Choosing moments to bound the energy of a 10-site piece of the triangular lattice in the Hubbard model

The sites, with one orbital each, lie on a triangular grid:

 1   2   3   4   5
   6   7       8
     9      10

The 14 nearest-neighbour bonds are 1–2–3–4–5, 6–7, 1–6, 2–6, 2–7, 3–7, 4–8, 5–8, 6–9, 7–9 and 8–10. The Hamiltonian is H = −Σ tᵢⱼhᵢⱼ + U Σ nᵢ↑nᵢ↓, where hᵢⱼ = Σσ (c†ᵢσ cⱼσ + h.c.) hops along a bond. The hopping tᵢⱼ is 2 on 5–8, and 1 on the other bonds, with U = 3.

E₀ is the lowest energy of this finite lattice model with 10 electrons. Which of 11 families of constraints raise a lower bound on it most cheaply?

Bounds are rounded outwards (lower ones down, upper ones up), and in the table of candidates, shares between 1.5% and 2% are rounded down. Unless stated otherwise, gaps and percentages come from the printed numbers.

The one-electron levels are −3.307, −2.885, −0.882, −0.618, −0.119, 0.677, 1.408, 1.618, 1.866 and 2.241, so 10 free electrons close a shell below a gap of 0.796, at a total of −15.62. With the interaction, the best determinant found, which breaks spin symmetry with |n↑ − n↓| up to 0.85, gives E₀ ≤ −8.2300, and a Lanczos vector of spin 0 over 63,504 determinants gives E₀ ≤ −9.2587. Their difference, 1.0287, serves as the correlation energy.

A ground state makes the matrix ⟨A†B⟩ positive semidefinite for A, B in any list of operators, and has ⟨A†(Σnᵢ − 10)⟩ = 0, so the least ⟨H⟩ under these conditions is a lower bound. The first list has 1, cᵢσ, nᵢ, nᵢ↑nᵢ↓, cᵢ↑cᵢ↓, the spins Sᵢ and their adjoints. Averaging over spin rotations and the symmetry (1↔9, 2↔7) leaves 231 unknown moments, and the bound is −15.1313. No state has the optimal moments found. They make site 8 empty, single and double with probabilities p₀ = 0.000, p₁ = 1.000 and p₂ = 0.000, for which Cauchy–Schwarz limits √(⟨h₄₈⟩² + ⟨h₅₈⟩² + ⟨h₈,₁₀⟩²) to √(8p₁)(√p₀ + √p₂) = 0.00, yet they have √(0.160² + 1.449² + 1.334²) = 1.98.

At site 3 the equations of motion are
  [c₃↑, H] = −c₂↑ − c₄↑ − c₇↑ + 3n₃↓c₃↑,
  [n₃↓c₃↑, H] = 3n₃↓c₃↑ − (n₃↓c₂↑ − S⁻₃c₂↓ + c†₂↓c₃↑c₃↓) − (n₃↓c₄↑ − S⁻₃c₄↓ + c†₄↓c₃↑c₃↓) − (n₃↓c₇↑ − S⁻₃c₇↓ + c†₇↓c₃↑c₃↓).
They suggest some of these 11 candidates, each taken together with adjoints, spin-rotated images and i ↔ j:
- Hubbard operators: nᵢ↓cᵢ↑ on the 10 sites
- hops: Σσ c†ᵢσ cⱼσ on the 14 bonds
- singlet pairs: cᵢ↑cⱼ↓ − cᵢ↓cⱼ↑ on the 14 bonds
- spin-dressed electrons: Sᶻᵢcⱼ↑ + S⁻ᵢcⱼ↓ on the 14 bonds
- charge-dressed electrons: nᵢcⱼ↑ on the 14 bonds
- assisted hops: Σσ (nᵢ,−σ − ½)c†ᵢσ cⱼσ on the 14 bonds
- spin-dressed Hubbard operators: Sᶻᵢ(nⱼ↓ − ½)cⱼ↑ + S⁻ᵢ(nⱼ↑ − ½)cⱼ↓ on the 14 bonds
- distant spin dressings: Sᶻᵢcₖ↑ + S⁻ᵢcₖ↓ on the 12 pairs i, k two bonds apart
- distant pairs: cᵢσ cₖσ′ on the 12 pairs i, k two bonds apart
- two-site density matrices: ρ ⪰ 0 on the 14 bonds
- three-site density matrices: ρ ⪰ 0 on the 20 connected triples

Each round tries every candidate left. The table gives the share of the remaining gap that it closes, and in brackets the moments that it adds. Of those that close at least 2% and a third of the round's largest share, the best per added moment is kept. A row ends when its family is kept. We stop after six rounds. Figures for sets whose bounds aren't printed use unrounded values.

candidate | round 1 | round 2 | round 3 | round 4 | round 5 | round 6
Hubbard operators | 82% (91) | 72% (62)
hops | 46% (262) | 23% (243) | 0.4% (243) | 2% (223) | 1% (198) | 1.6% (198)
singlet pairs | 48% (143) | 29% (124) | 1.6% (124) | <0.1% (124) | <0.1% (124) | 0% (124)
spin-dressed electrons | 0% (350) | 35% (321) | 66% (435)
charge-dressed electrons | 57% (342) | 32% (313) | 24% (427) | 19% (677) | 10% (878) | 11% (1163)
assisted hops | 50% (733) | 26% (704) | 2% (695) | 0.1% (677) | 0.1% (677) | 0.4% (621)
spin-dressed Hubbard operators | 0% (388) | 9% (359) | 27% (435) | 32% (653) | 33% (944)
distant spin dressings | 0% (284) | 14% (284) | 24% (371) | 44% (627)
distant pairs | 12% (157) | 20% (157) | 3% (140) | 4% (140) | 0% (125) | 0% (125)
two-site density matrices | 38% (29)
three-site density matrices | 79% (929) | 66% (900) | 47% (874) | 19% (720) | 10% (682) | 18% (528)

round | added | moments | largest block | seconds for the kept set | E₀ ≥ | gap/correlation energy
1 | two-site density matrices | 260 | 16 | 0.09 | −12.9074 | 355%
2 | Hubbard operators | 322 | 16 | 0.1 | −10.2751 | 99%
3 | spin-dressed electrons | 757 | 35 | 0.6 | −9.6074 | 34%
4 | distant spin dressings | 1384 | 52 | 1.4 | −9.4544 | 19%
5 | spin-dressed Hubbard operators | 2328 | 71 | 5.6 | −9.3902 | 13%
6 | three-site density matrices | 2856 | 71 | 12 | −9.3667 | 10%

The spin-dressed electrons work together with the two-site density matrices: they raise the bound by under 0.001 in round 1, but by 1.283 in round 2. Once the Hubbard operators are in, the gain from three-site density matrices falls from 2.406 to 0.473. Leaving one family out of the final set multiplies its gap by 1.00 (two-site density matrices), 4.2 (Hubbard operators), 3.0 (spin-dressed electrons), 1.76 (distant spin dressings), 1.64 (spin-dressed Hubbard operators) and 1.22 (three-site density matrices).

Here are some uncertified moments of the optima found, beside the symmetry-averaged trial state's. Some spin correlations are left out.

moment | round 1 | round 2 | round 6 | trial state
⟨n₁⟩ | 1.025 | 1.038 | 1.047 | 1.047
⟨n₂⟩ | 0.967 | 0.970 | 0.964 | 0.964
⟨n₃⟩ | 0.996 | 1.050 | 1.055 | 1.055
⟨n₄⟩ | 1.003 | 1.000 | 1.029 | 1.031
⟨n₅⟩ | 0.993 | 0.962 | 0.895 | 0.892
⟨n₁↑n₁↓⟩ | 0.086 | 0.125 | 0.169 | 0.178
⟨n₂↑n₂↓⟩ | 0.057 | 0.109 | 0.148 | 0.155
⟨n₃↑n₃↓⟩ | 0.052 | 0.160 | 0.195 | 0.200
⟨n₄↑n₄↓⟩ | 0.068 | 0.093 | 0.140 | 0.141
⟨n₅↑n₅↓⟩ | 0.090 | 0.115 | 0.130 | 0.130
⟨h₁₂⟩ | 1.123 | 1.028 | 1.064 | 1.092
⟨h₁₆⟩ | 1.101 | 0.994 | 1.063 | 1.089
⟨h₂₃⟩ | 0.953 | 0.870 | 0.942 | 0.975
⟨h₂₆⟩ | 0.614 | 0.593 | 0.522 | 0.506
⟨h₂₇⟩ | 0.750 | 0.587 | 0.579 | 0.541
⟨S₁·S₂⟩ | – | – | −0.217 | −0.213
⟨S₁·S₆⟩ | – | – | −0.212 | −0.211
⟨S₂·S₃⟩ | – | – | −0.154 | −0.163
⟨S₂·S₆⟩ | – | – | −0.004 | 0.005

The mean occupations per one-electron orbital, each rounded on its own, are:

level | round 1 | round 2 | round 6 | trial state
−3.307 | 1.982 | 1.979 | 1.952 | 1.947
−2.885 | 1.996 | 1.972 | 1.947 | 1.942
−0.882 | 1.947 | 1.853 | 1.881 | 1.880
−0.618 | 1.999 | 1.769 | 1.834 | 1.865
−0.119 | 1.738 | 1.272 | 1.419 | 1.444
0.677 | 0.243 | 0.626 | 0.550 | 0.528
1.408 | 0.011 | 0.188 | 0.145 | 0.129
1.618 | 0.001 | 0.150 | 0.113 | 0.106
1.866 | 0.034 | 0.106 | 0.090 | 0.090
2.241 | 0.048 | 0.084 | 0.070 | 0.069

With the multipliers checked in interval arithmetic, the families kept give −9.3667 ≤ E₀ ≤ −9.2587. For other values of U, here is the bracket with the first list and Hubbard operators, and the share of it that one more family closes.

U | −8 | −2 | 1 | 2 | 4 | 8 | 16
E₀ ≤ | −45.287 | −21.573 | −13.126 | −11.006 | −7.837 | −4.555 | −2.425
E₀ ≥ | −46.502 | −21.898 | −13.283 | −11.592 | −9.232 | −6.453 | −3.870
hops | 0% | 0% | 0% | 0% | 0% | 0.3% | 0.2%
singlet pairs | 0% | 0% | 0% | 0% | 0% | 2% | 5%
spin-dressed electrons | 20% | 40% | 62% | 65% | 65% | 70% | 78%
charge-dressed electrons | 52% | 43% | 31% | 26% | 22% | 20% | 18%
assisted hops | 12% | 2% | 0.3% | 0.2% | 3% | 13% | 26%
spin-dressed Hubbard operators | 19% | 27% | 23% | 22% | 24% | 37% | 68%
distant spin dressings | 2% | 16% | 33% | 28% | 22% | 15% | 9%
distant pairs | 0% | 0% | 0% | 0% | 0% | 0% | 0%
two-site density matrices | 2% | 4% | 0.1% | 1% | 1% | 3% | 7%
three-site density matrices | 51% | 37% | 42% | 46% | 48% | 55% | 62%